7 repelling beads joined by 9 springs

Classical beads a to g move in a plane. Each of the springs ab, ac, ad, bc, bd, be, bf, bg, cd has the energy r²/2, and each of the 21 pairs of beads adds 1/r, r being their distance. Springs can cross. Enclose the lowest energy E₀.

Bounds are rounded outwards (lower ones down, upper ones up), the best c down, and energies in other dimensions up. Unless stated otherwise, gaps come from the printed bounds.

For any w > 0, 1/r ≥ m(w) − wr²/2 with m = (3/2)w^(1/3), and equality at w = 1/r³. Giving each pair a weight w leaves Σ m(w) plus a quadratic form in the positions, with the matrix Ω = L − L(w), where L is the springs' graph Laplacian and L(w) that of the weights. So Ω ⪰ 0 proves E₀ ≥ Σ m(w).

Equal weights. The degrees are 3, 6, 3, 3, 1, 1, 1, and det(λ − L) = λ(λ − 1)³(λ − 4)²(λ − 7). Its lowest nonzero root, 1, must cover the eigenvalue 7w of L(w), so w = 0.1428 (rounded down) and E₀ ≥ 16.46.

Paths. There are 9, 12 pairs at graph distances D = 1, 2. Try w = c/D³. By Cauchy–Schwarz a pair's r² is at most D times the sum of r² along a shortest path, so it loads each spring there by c/D², shared equally among such paths. The loads, divided by c, are
be bf bg: 1 + 5/4 = 2.25
ab bc bd: 1 + 3/4 = 1.75
ac ad cd: 1
Loads up to 1 keep Ω ⪰ 0, so c ≈ 0.4444. The unrounded c gives m ≈ 1.1447, 0.5724 and E₀ ≥ 17.17. Testing Ω directly allows c = 0.5714, for 18.67.

Free weights. E is convex in the Gram matrix of the beads, so its minimum in 6 dimensions is easy to find, and its unrounded distances give the best w, here rounded down.
pairs | D | r | w | m | r in 2D
ab bc bd | 1 | 1.219 | 0.552 | 1.2305 | 1.08–1.59
ac ad cd | 1 | 0.980 | 1.06 | 1.5294 | 0.85–1.08
be bf bg | 1 | 1.393 | 0.37 | 1.0769 | 1.40–1.43
ae af ag ce cf cg de df dg | 2 | 2.255 | 0.0872 | 0.6652 | 1.66–2.99
ef eg fg | 2 | 2.013 | 0.122 | 0.7440 | 1.59–2.65
Ω has the diagonal 0.066, 3.234, 0.066, 0.066, 0.124, 0.124, 0.124, and exact elimination finds only the positive pivots 0.07, 0.211, 0.003, 0.0006, 0.002, 0.001. So E₀ ≥ 19.72. Weights of 14 digits (<0.01 s) give 19.73, and with the best of 150 descents in 2D,
19.73 ≤ E₀ ≤ 20.29.

Relative to the upper bound, the gap is 19% with equal weights, 15% with paths, 8.0% with the best c and 2.8% with free weights. The relaxed optimum spans 5 dimensions (numerically), with Σx² = 5.14, 2.03, 2.03, 0.480, 0.480 along its principal axes. The trial has Σx² = 6.65, 4.11. Of the gap, from unrounded values, under 0.1% is the quadratic form Ω, and the tangents lose over 99.9%, led by the rows of ae (36.1%), ef (26.0%) and ab (24.1%). The best energies found in 1D (24.05) and in 3D (19.79) obey the same bound.